Foreseeing from small pieces where a 2-RDM bound needs help: 8 electrons in 8 orbitals of 1-azabutadiene with its H5–C1–C2–C3 dihedral at 92°

1-azabutadiene (C₃H₅N, SMILES C=CC=N, with its heavy atoms numbered from the left), turned about its C1–C2 bond so that the dihedral H5–C1–C2–C3 is 92° (from 180°). Bond lengths in Å: C1–C2 1.33; C3–N 1.26; C1–H6 1.08. We keep 8 electrons in 8 localized RHF/6-31G* orbitals, and freeze the other 22. Filled in the mean field: 1 = σ(C1–C2), 2 = σ(C1–H6), 3 = π(C3–N), 4 = π(C1–C2). Empty: 5 = π*(C1–C2), 6 = π*(C3–N), 7 = σ*(C1–H6), 8 = σ*(C1–C2).

H = Σ h_pq E_pq + ½ Σ (pq|rs)(E_pq E_rs − δ_qr E_ps), where E_pq = a_p†a_q + b_p†b_q, and a and b annihilate up and down electrons. Our bounds are for this finite model, defined by these rounded integrals, with h_pq = h_qp, (pq|rs) = (qp|rs) = (rs|pq) and all others zero. Repulsion integrals under 15 were replaced by their mean field. All energies are in millihartree.
h11 = −3882, h22 = −3232, h33 = −2115, h44 = −2892, h55 = −2784, h66 = −1887, h77 = −2345, h88 = −2544, h12 = −137, h13 = −3, h17 = −55, h18 = −125, h23 = −6, h24 = 68, h25 = 21, h26 = 15, h27 = −335, h28 = −96, h34 = −3, h35 = 168, h36 = −184, h45 = −103, h46 = 169, h56 = −41, h57 = −123, h58 = −5, h67 = −17, h68 = −6, h78 = −47
(11|11) = 778, (11|22) = 413, (11|33) = 212, (11|44) = 500, (11|55) = 522, (11|66) = 253, (11|77) = 422, (11|88) = 690, (22|22) = 698, (22|33) = 158, (22|44) = 354, (22|55) = 403, (22|66) = 175, (22|77) = 644, (22|88) = 422, (33|33) = 496, (33|44) = 225, (33|55) = 220, (33|66) = 483, (33|77) = 157, (33|88) = 216, (44|44) = 430, (44|55) = 448, (44|66) = 261, (44|77) = 350, (44|88) = 484, (55|55) = 493, (55|66) = 252, (55|77) = 399, (55|88) = 524, (66|66) = 518, (66|77) = 173, (66|88) = 256, (77|77) = 646, (77|88) = 429, (88|88) = 670
(14|14) = 55, (15|15) = 29, (17|17) = 19, (18|18) = 144, (24|24) = 16, (25|25) = 26, (27|27) = 158, (28|28) = 20, (35|35) = 17, (36|36) = 138, (45|45) = 127, (46|46) = 26, (48|48) = 27, (56|56) = 16, (57|57) = 18, (58|58) = 40, (78|78) = 21
(11|27) = 103, (11|28) = 31, (11|34) = −16, (11|35) = −44, (11|36) = 44, (11|46) = −65, (11|56) = 30, (22|12) = 22, (22|17) = 27, (22|18) = 84, (22|25) = −21, (22|26) = −15, (22|34) = −26, (22|35) = −44, (22|36) = 29, (22|45) = 104, (22|46) = −38, (33|18) = −21, (33|34) = 17, (33|35) = 50, (33|36) = −49, (33|45) = −36, (33|46) = 50, (44|27) = 65, (44|28) = 17, (44|35) = −33, (44|36) = 44, (44|45) = −16, (44|46) = −41, (44|56) = 25, (55|27) = 87, (55|35) = −40, (55|36) = 36, (55|46) = −50, (55|56) = 22, (66|18) = −33, (66|27) = 18, (66|34) = 27, (66|35) = 42, (66|45) = −47, (66|46) = 53, (77|12) = 15, (77|17) = 20, (77|18) = 89, (77|25) = −16, (77|34) = −25, (77|35) = −43, (77|36) = 28, (77|45) = 100, (77|46) = −38, (88|27) = 105, (88|28) = 23, (88|35) = −43, (88|36) = 42, (88|46) = −61, (88|56) = 31
(14|25) = 15, (14|58) = 43, (15|48) = 27, (17|78) = 17, (18|27) = 37, (18|34) = −16, (18|45) = 101, (18|56) = −27, (24|25) = 19, (25|57) = 19, (27|45) = 34, (28|78) = 16, (34|36) = 23, (34|45) = −22, (35|36) = −21, (35|45) = −15, (36|56) = 27, (45|56) = −31

We want to raise a lower bound on the energy E of the lowest singlet. In a large molecule, trying every condition would be too slow. Can small pieces of it, as in the method of increments, tell us which to add? The variational 2-RDM (two-electron reduced density matrix) lower bound, or bootstrap, is a semidefinite program. Its unknowns are the one- and two-body moments (expectation values), and it minimizes ⟨H⟩ under conditions that the true state meets. The moments that it finds, the minimizer, need not be those of any state. They can be taken real, and averaged over spin rotations. We start with the sum rules ⟨N⟩ = 8, ⟨E_pq N⟩ = 8⟨E_pq⟩ and ⟨S²⟩ = 0, and with ⟨O†O⟩ ≥ 0 for every O that removes two electrons (the P condition), adds two (Q) or moves one (G). At each step we try several further conditions, and keep the cheapest that gains at least two thirds as much as the best.

For orbital 1, say, α1 = a1†a1, β1 = b1†b1, α1′ = 1 − α1, n1 = E11, m1 = 2 − n1, S1 is its spin, and z1, s1 and d1 project on zero, single and double occupation. A configuration lists the number of electrons in each orbital. The upper bound comes from a truncated configuration-interaction (CI) trial state, here multireference CISD (up to two electrons moved from 22220000, 22202000 or 22020200), at −14632.906. Its main configurations, with their weights rounded down, are 22220000 89.0%, 22202000 4.8%, 22020200 2.8%, 20220020 0.70%, 12211001 0.64%, 22112000 0.28%. We build several such states with the help of full CI, which is affordable here, and pick one with a small error. Full CI also guides the search, by showing how much is left to gain. Numbers are computed in floating point unless they are called proved. Proved bounds are rounded outwards. Unproved energies and gains can be off by 1 in their last digit, as we round them so that they add up. Working uses the printed numbers, an expectation value given without working uses the unrounded moments, and a 0 may be a small number rounded.

We group each empty orbital with the filled one with which it has the largest exchange integral (pq|pq), which gives {1,8}, {2,7}, {3,6} and {4,5}. A piece is a few of these groups, with the other orbitals frozen at their mean-field occupations. P, Q and G are exact for two electrons or two holes, so the error starts with pairs of groups. We compare them with the lowest singlet of each such piece that has two to four empty orbitals.
piece | filled orbitals | largest integral that excites both | gap
{1,2,7,8} | σ(C1–C2) and σ(C1–H6) | (18|27) = 37 | 0.485
{1,3,6,8} | σ(C1–C2) and π(C3–N) | none | 0.016
{1,4,5,8} | σ(C1–C2) and π(C1–C2) | (18|45) = 101 | 1.110
{2,3,6,7} | σ(C1–H6) and π(C3–N) | none | 0.038
{2,4,5,7} | σ(C1–H6) and π(C1–C2) | (27|45) = 34 | 0.934
{3,4,5,6} | π(C3–N) and π(C1–C2) | (35|45) = −15 | 1.052
If these errors simply added, the whole bound's would be 3.635.

Step 1. P, Q and G give −14641.911, which leaves a gap of 9.005. We show a few of the moments, rounded, in units of 10⁻⁴. We mostly pick ones that differ a lot from the trial state's, or that a test below depends on.
moment | meaning | trial state | minimizer
d8 | σ*(C1–C2) doubly occupied | 29 | 46
m1n6 | holes in σ(C1–C2) times electrons in π*(C3–N) | 8 | 192
m3n6 | holes in π(C3–N) times electrons in π*(C3–N) | 1263 | 1400
m4n6 | holes in π(C1–C2) times electrons in π*(C3–N) | 100 | 271
n5n6 | electrons in π*(C1–C2) times electrons in π*(C3–N) | 101 | 346
S5·S8 | spin correlation of π*(C1–C2) and σ*(C1–C2) | −37 | −57
E81E54 | electrons from σ(C1–C2) to σ*(C1–C2) and from π(C1–C2) to π*(C1–C2) | −1334 | −1515
Against the trial state, the minimizer changes the terms of H that move no electrons by +18.15. Among the others, it saves most on moving two electrons from σ(C1–C2) and π(C1–C2) to π*(C1–C2) and σ*(C1–C2) (−4.56), then a pair from σ(C1–H6) to σ*(C1–H6) (−2.36), then a pair from σ(C1–C2) to σ*(C1–C2) (−2.35).
With K = n5 + n6 + n7 + n8 electrons excited, ⟨K(K − 1)⟩/⟨K⟩ would be 1 for double excitations alone. It is 1.09 in the trial state and 1.66 in the minimizer, whose excitations come in larger bunches.

To find the numbered tests, we scan thousands of simple inequalities at the minimizer, and pick a few that it breaks, favouring short ones with a large estimated gain.

(1) W = 3 S5·S8 + 2 S1·S8 vanishes unless σ*(C1–C2) has an unpaired electron. If only orbital 5 has one too, W ≥ −9/4, and if only 1 has, W ≥ −3/2. If both have, W is 5/4 in the quartet and −5/4 ± ½√7 in the doublets. So, rounding down, W ≥ −(21/8) s8.
⟨(21/8) s8 + 3 S5·S8 + 2 S1·S8⟩ = (21/8)(69) + 3(−57) + 2(−41) ≈ −72, which is impossible. The trial state gives 15.1.

(2) An odd number of electrons in π(C3–N), π(C1–C2) and π*(C3–N) leaves a net spin. With Y = m3 + m4 − n6 − 1 and T = S3 + S4 + S6, Y + 2Tz is odd, so its square is at least 1, and averaging over rotations gives 3Y² + 4T² ≥ 3.
⟨Y²⟩ = ⟨1 − m3 − m4 + 3 n6 + 2 z3 + 2 z4 + 2 d6 + 2 m3m4 − 2 m3n6 − 2 m4n6⟩ = 10000 − 807 − 1380 + 3(739) + 2(362) + 2(601) + 2(342) + 2(181) − 2(1400) − 2(271) = 9660
⟨T²⟩ = ⟨¾ s3 + ¾ s4 + ¾ s6 + 2 S3·S4 + 2 S3·S6 + 2 S4·S6⟩ = ¾(82) + ¾(178) + ¾(54) + 2(−55) + 2(0) + 2(−7) = 111.5
⟨3Y² + 4T² − 3⟩ = 3(9660) + 4(111.5) − 30000 = −574, which is impossible. The trial state gives 4.9.

Erdahl's T1 condition is ⟨O†O + OO†⟩ ≥ 0 for any sum O of products of three annihilators. The three-body terms cancel. Braces limit O to some orbitals. We can ask that a few orbitals have a positive reduced density matrix, with only the electron numbers and spins that the other orbitals can complete. Its higher moments are new unknowns, shared with any other condition on those orbitals.
A condition's cost is its number of Lagrange multipliers: one for an equation or inequality, and r(r + 1)/2 for each spin block with r rows, which makes 6304 for P, Q and G. Its gain is the rise in the bound when we add it and solve again. Its gain in its piece is defined in the same way, for the piece made of its own orbitals, with the conditions kept so far that lie there.
condition | cost | gain in its piece | gain
T1 on {1,3,6,8} | 220 | 0.006 | 0.158
T1 on {2,3,6,7} | 220 | 0.012 | 0.037
T1 on {2,4,5,7} | 220 | 0.900 | 0.549
density matrix of {1,2,7,8} | 945 | 0.485 | 0.916
density matrix of {1,4,5,8} | 945 | 1.110 | 1.644
density matrix of {3,4,5,6} | 945 | 1.052 | 2.152
We keep the density matrix of {3,4,5,6}, and the gap falls to 6.853.

Step 2.
moment | meaning | trial state | minimizer
d8 | σ*(C1–C2) doubly occupied | 29 | 44
m2n6 | holes in σ(C1–H6) times electrons in π*(C3–N) | 12 | 180
n6n7 | electrons in π*(C3–N) times electrons in σ*(C1–H6) | 12 | 182
S4·S8 | spin correlation of π(C1–C2) and σ*(C1–C2) | 16 | 26
E81E54 | electrons from σ(C1–C2) to σ*(C1–C2) and from π(C1–C2) to π*(C1–C2) | −1334 | −1461
⟨K(K − 1)⟩/⟨K⟩ is 1.59, against 1.09 in the trial state.

T2 is like T1, but for products of a creator followed by two annihilators. The negative eigenvalues of the whole T1 matrix, over spin orbitals, add up to −2503 in those units, with most weight on products of the orbitals 257 (5%), 348 (4%), 148 (4%) and 247 (4%). Those of T2 add up to −11511, led by 4†27 (2%), 5†27 (2%), 4†45 (2%) and 2†45 (2%).

(3) The spin of π(C1–C2) can couple to σ*(C1–C2) only while that holds one electron, and S4·S8 is −¾ in a singlet and ¼ in a triplet. So S4·S8 ≤ ¼ s8.
⟨¼ s8 − S4·S8⟩ = ¼(67) − 26 = −9.25, which is impossible. The trial state gives 2.

(4) This tests the spins and occupations of σ(C1–C2), π*(C1–C2) and σ*(C1–C2) with the T2 operators u = b8†a5a8 and v = b1†a1a5, writing (u,v) for ⟨u†v + vu†⟩.
(u,u) = ⟨α5α8β8′ + α5′α8′β8⟩ = ⟨½ n8 − d8 + ⅔ S5·S8⟩ = ½(155) − 44 + ⅔(−47) ≈ 2.2
(v,v) = ⟨α1β1′α5 + α1′β1α5′⟩ = ⟨½ m1 − z1 + ⅔ S1·S5⟩ = ½(161) − 45 + ⅔(28) ≈ 54
(u,v) = ⟨a1†b8†b1a8⟩ = ⟨−⅔ S1·S8⟩ = −⅔(−40) ≈ 26.7
For O = 2u − v, (O,O) = 4(2.2) + 54 − 4(26.7) = −44, which is impossible. The trial state gives 6.3.

condition | cost | gain in its piece | gain
T1 on {2,3,6,7} | 220 | 0.012 | 0.005
T1 on {2,4,5,7} | 220 | 0.900 | 0.555
T1 on {3,4,5,6} | 220 | 0.000 | 0.000
density matrix of {1,2,7,8} | 945 | 0.485 | 0.816
density matrix of {1,3,6,8} | 945 | 0.016 | 0.024
density matrix of {1,4,5,8} | 945 | 1.110 | 1.335
T1 on {2,3,4,5,6,7} | 2695 | 1.256 | 1.061
We keep the density matrix of {1,4,5,8}, and the gap falls to 5.518.

Step 3.
moment | meaning | trial state | minimizer
m1n8 | holes in σ(C1–C2) times electrons in σ*(C1–C2) | 181 | 225
m3n8 | holes in π(C3–N) times electrons in σ*(C1–C2) | 8 | 240
n6n8 | electrons in π*(C3–N) times electrons in σ*(C1–C2) | 7 | 245
E21² | a pair from σ(C1–C2) to σ(C1–H6) | 22 | 72
E81E54 | electrons from σ(C1–C2) to σ*(C1–C2) and from π(C1–C2) to π*(C1–C2) | −1334 | −1451
⟨K(K − 1)⟩/⟨K⟩ is 1.64, against 1.09 in the trial state.

(5) This tests the amplitude for moving a pair from σ(C1–C2) to σ(C1–H6) with the T1 operators u = a1b1a8 and v = a2b2a8.
(u,u) = ⟨α1β1α8 + α1′β1′α8′⟩ = ⟨½ n8 + z1 − ½ m1n8⟩ = ½(157) + 39 − ½(225) = 5
(v,v) = ⟨α2β2α8 + α2′β2′α8′⟩ = ⟨½ n8 + z2 − ½ m2n8⟩ = ½(157) + 104 − ½(109) = 128
(u,v) = ⟨a2†b2†b1a1⟩ = ⟨½ E21²⟩ = ½(72) = 36
For O = 4u − v, (O,O) = 16(5) + 128 − 8(36) = −80, which is impossible. The trial state gives 123.

T2′ extends T2 by letting each of its two squares add its own single annihilators, on any of the same orbitals, to O. Doublet or quartet limits O to that spin.
From here on, if no candidate gains much, we also try T2′ on one or two pieces of three groups, which we pick by an estimate on the whole molecule.
condition | cost | gain in its piece | gain
T1 on {1,4,5,8} | 220 | 0.000 | 0.000
quartet T2 on {1,3,6,8} | 300 | 0.006 | 0.010
quartet T2 on {2,3,6,7} | 300 | 0.012 | 0.004
density matrix of {2,4,5,7} | 945 | 0.934 | 0.811
T1 on {2,3,4,5,6,7} | 2695 | 1.256 | 0.954
T2′ on {1,2,7,8} | 2928 | 0.485 | 0.373
quartet T2 on {1,2,4,5,7,8} | 4095 | 1.818 | 1.513
quartet T2 on {2,3,4,5,6,7} | 4095 | 1.193 | 0.906
We keep quartet T2 on {1,2,4,5,7,8}, and the gap falls to 4.005.

Step 4.
moment | meaning | trial state | minimizer
m1m3 | holes in σ(C1–C2) times holes in π(C3–N) | 8 | 223
m1n5 | holes in σ(C1–C2) times electrons in π*(C1–C2) | 88 | 126
m1n6 | holes in σ(C1–C2) times electrons in π*(C3–N) | 8 | 225
E72² | a pair from σ(C1–H6) to σ*(C1–H6) | −1715 | −1811
E81E54 | electrons from σ(C1–C2) to σ*(C1–C2) and from π(C1–C2) to π*(C1–C2) | −1334 | −1441
Against the trial state, the minimizer changes the terms of H that move no electrons by +10.42. Among the others, it saves most on moving two electrons from σ(C1–C2) and π(C1–C2) to π*(C1–C2) and σ*(C1–C2) (−2.35), then a pair from σ(C1–H6) to σ*(C1–H6) (−1.51), then a pair from π(C1–C2) to π*(C1–C2) (−1.28).
⟨K(K − 1)⟩/⟨K⟩ is 1.56, against 1.09 in the trial state.

The negative eigenvalues of T1 add up to −2070, led by 156 (9%), 348 (7%), 237 (5%) and 267 (4%). Those of T2 add up to −8801, led by 3†16 (3%), 6†38 (3%), 3†15 (2%) and 4†16 (2%).

(6) This tests the amplitude for moving two electrons from σ(C1–C2) and π*(C1–C2) to π(C1–C2) and σ*(C1–C2) with the T1 operators u = a1a5a6, v = a3a6a8 and w = a4a6a8.
(u,u) = ⟨α1α5α6 + α1′α5′α6′⟩ = ⟨½ m1 − ¼ m1n5 − ¼ m1n6 + ¼ n5n6 + ⅓ S1·S5 + ⅓ S1·S6 + ⅓ S5·S6⟩ = 18
(v,v) = ⟨α3α6α8 + α3′α6′α8′⟩ = ⟨½ m3 − ¼ m3n6 − ¼ m3n8 + ¼ n6n8 + ⅓ S3·S6 + ⅓ S3·S8 + ⅓ S6·S8⟩ = 45
(w,w) = ⟨α4α6α8 + α4′α6′α8′⟩ = ⟨½ m4 − ¼ m4n6 − ¼ m4n8 + ¼ n6n8 + ⅓ S4·S6 + ⅓ S4·S8 + ⅓ S6·S8⟩ = 638
(u,v) = ⟨−a3†a8†a5a1⟩ = ⟨−⅙ E31E85 + ⅙ E81E35⟩ = −19
(u,w) = ⟨−a4†a8†a5a1⟩ = ⟨−⅙ E41E85 + ⅙ E81E45⟩ = 146
(v,w) = ⟨−a4†a3 + a4†a3α6 + a4†a3α8⟩ = ⟨−½ E43 + ⅙ E43n6 + ⅙ E43n8 − ⅙ E63E46 − ⅙ E83E48⟩ = −142
For O = 3u − v − w, (O,O) = 9(18) + 45 + 638 − 6(−19) − 6(146) + 2(−142) = −201, which is impossible. The trial state gives 305.

condition | cost | gain in its piece | gain
T1 on {1,2,7,8} | 220 | 0.470 | 0.001
T1 on {1,3,6,8} | 220 | 0.006 | 0.022
T1 on {2,3,6,7} | 220 | 0.012 | 0.005
T1 on {3,4,5,6} | 220 | 0.000 | 0.000
quartet T2 on {2,4,5,7} | 300 | 0.900 | 0.000
T1 on {1,2,4,5,7,8} | 2695 | 0.331 | 0.442
T1 on {2,3,4,5,6,7} | 2695 | 1.256 | 0.501
T2′ on {1,4,5,8} | 2928 | 0.000 | 0.000
quartet T2 on {1,3,4,5,6,8} | 4095 | 0.234 | 0.289
quartet T2 on {2,3,4,5,6,7} | 4095 | 1.193 | 0.348
We keep T1 on {2,3,4,5,6,7}, and the gap falls to 3.504.

Step 5.
moment | meaning | trial state | minimizer
m1n6 | holes in σ(C1–C2) times electrons in π*(C3–N) | 8 | 225
n6n8 | electrons in π*(C3–N) times electrons in σ*(C1–C2) | 7 | 226
E63² | a pair from π(C3–N) to π*(C3–N) | −3392 | −3427
E72² | a pair from σ(C1–H6) to σ*(C1–H6) | −1715 | −1805
E81E54 | electrons from σ(C1–C2) to σ*(C1–C2) and from π(C1–C2) to π*(C1–C2) | −1334 | −1447
⟨K(K − 1)⟩/⟨K⟩ is 1.50, against 1.09 in the trial state.

(7) This tests the amplitude for moving a pair from π(C3–N) to π*(C3–N) with the T1 operators u = a1a6b6 and v = a1a3b3.
(u,u) = ⟨α1α6β6 + α1′α6′β6′⟩ = ⟨½ m1 + d6 − ½ m1n6⟩ = ½(158) + 312 − ½(225) = 278.5
(v,v) = ⟨α1α3β3 + α1′α3′β3′⟩ = ⟨1 − ½ m1 − m3 + z3 + ½ m1m3⟩ = 10000 − ½(158) − 736 + 340 + ½(223) = 9636.5
(u,v) = ⟨a6†b6†b3a3⟩ = ⟨½ E63²⟩ = ½(−3427) = −1713.5
For O = 6u + v, (O,O) = 36(278.5) + 9636.5 + 12(−1713.5) = −899.5, which is impossible. The trial state gives 2402.

condition | cost | gain in its piece | gain
T1 on {1,4,5,8} | 220 | 0.000 | 0.000
T1 on {2,4,5,7} | 220 | 0.900 | 0.000
quartet T2 on {1,2,7,8} | 300 | 0.470 | 0.000
quartet T2 on {1,3,6,8} | 300 | 0.006 | 0.010
T1 on {1,2,4,5,7,8} | 2695 | 0.331 | 0.330
T2′ on {2,3,6,7} | 2928 | 0.038 | 0.000
quartet T2 on {1,2,3,6,7,8} | 4095 | 0.471 | 0.016
T2′ on {1,2,4,5,7,8} | 30201 | 0.952 | 0.845
T2′ on {1,3,4,5,6,8} | 30201 | 0.469 | 0.453
T2′ on {2,3,4,5,6,7} | 30201 | 0.335 | 0.394
We keep T2′ on {1,2,4,5,7,8}, and the gap falls to 2.659.

Step 6.
moment | meaning | trial state | minimizer
m1m3 | holes in σ(C1–C2) times holes in π(C3–N) | 8 | 227
m1n5 | holes in σ(C1–C2) times electrons in π*(C1–C2) | 88 | 118
m1n6 | holes in σ(C1–C2) times electrons in π*(C3–N) | 8 | 226
E72² | a pair from σ(C1–H6) to σ*(C1–H6) | −1715 | −1794
E81E54 | electrons from σ(C1–C2) to σ*(C1–C2) and from π(C1–C2) to π*(C1–C2) | −1334 | −1427
⟨K(K − 1)⟩/⟨K⟩ is 1.45, against 1.09 in the trial state.

The negative eigenvalues of T1 add up to −854, led by 348 (16%), 156 (16%), 338 (9%) and 166 (8%). Those of T2 add up to −4106, led by 3†16 (7%), 6†38 (7%), 3†15 (4%) and 4†16 (4%).

(8) This tests the amplitude for moving two electrons from σ(C1–C2) and π*(C1–C2) to π(C1–C2) and σ*(C1–C2) with the T1 operators u = a1a5a6, v = a1a4a5 and w = a4a6a8.
(u,u) = ⟨α1α5α6 + α1′α5′α6′⟩ = ⟨½ m1 − ¼ m1n5 − ¼ m1n6 + ¼ n5n6 + ⅓ S1·S5 + ⅓ S1·S6 + ⅓ S5·S6⟩ = 16
(v,v) = ⟨α1α4α5 + α1′α4′α5′⟩ = ⟨½ n5 + ¼ m1m4 − ¼ m1n5 − ¼ m4n5 + ⅓ S1·S4 + ⅓ S1·S5 + ⅓ S4·S5⟩ = 50
(w,w) = ⟨α4α6α8 + α4′α6′α8′⟩ = ⟨½ m4 − ¼ m4n6 − ¼ m4n8 + ¼ n6n8 + ⅓ S4·S6 + ⅓ S4·S8 + ⅓ S6·S8⟩ = 631
(u,v) = ⟨a6†a4α1′ − a6†a4α5⟩ = ⟨⅙ E64m1 − ⅙ E64n5 + ⅙ E61E14 + ⅙ E54E65⟩ = −12
(u,w) = ⟨−a4†a8†a5a1⟩ = ⟨−⅙ E41E85 + ⅙ E81E45⟩ = 143
(v,w) = ⟨−a6†a8†a5a1⟩ = ⟨−⅙ E61E85 + ⅙ E81E65⟩ = 8
For O = 4u + v − w, (O,O) = 16(16) + 50 + 631 + 8(−12) − 8(143) − 2(8) = −319, which is impossible. The trial state gives 525.

condition | cost | gain in its piece | gain
T1 on {2,3,6,7} | 220 | 0.012 | 0.000
T1 on {3,4,5,6} | 220 | 0.000 | 0.000
quartet T2 on {1,2,7,8} | 300 | 0.470 | 0.000
T1 on {1,2,4,5,7,8} | 2695 | 0.000 | 0.001
T2′ on {1,3,6,8} | 2928 | 0.016 | 0.044
T2′ on {2,4,5,7} | 2928 | 0.934 | 0.000
quartet T2 on {1,2,3,6,7,8} | 4095 | 0.471 | 0.015
quartet T2 on {1,3,4,5,6,8} | 4095 | 0.234 | 0.236
quartet T2 on {2,3,4,5,6,7} | 4095 | 0.050 | 0.051
T2′ on {1,3,4,5,6,8} | 30201 | 0.469 | 0.369
The last addition has cut the gain of T1 on {1,2,4,5,7,8} from 0.330 to 0.001. We keep T2′ on {1,3,4,5,6,8}, and the gap falls to 2.290.

At three of the six steps, a condition with the largest gain in its piece also gained most in the whole. These six additions cost 69082. Leaving out each addition in turn would lose 0.059, 0.017, 0.000, 0.146, 0.761 and 0.369. So quartet T2 on {1,2,4,5,7,8} could now be dropped. For comparison, P, Q and G would leave 2.764 with all of T1 at a cost of 15792, or 1.132 with all of T2′ at a cost of 164856.

For the conditions that we kept, the Lagrange multipliers write H as a constant plus terms with nonnegative expectation values (a sum-of-squares certificate, too long to print). Rounding them and the trial state, checking in exact arithmetic and rounding the result outwards proves −14635.197 ≤ E ≤ −14632.906.
Evaluating the certificate in the trial state shows where the remaining gap is, rounded so as to add up: 0.097 in P, 0.108 in Q, 1.008 in G, 0.089 in the density matrix of {3,4,5,6}, 0.040 in the density matrix of {1,4,5,8}, 0.002 in quartet T2 on {1,2,4,5,7,8}, 0.168 in T1 on {2,3,4,5,6,7}, 0.584 in T2′ on {1,2,4,5,7,8} and 0.194 in T2′ on {1,3,4,5,6,8}. Full CI gives −14633.832, so 0.926 of the gap is the trial state's own error.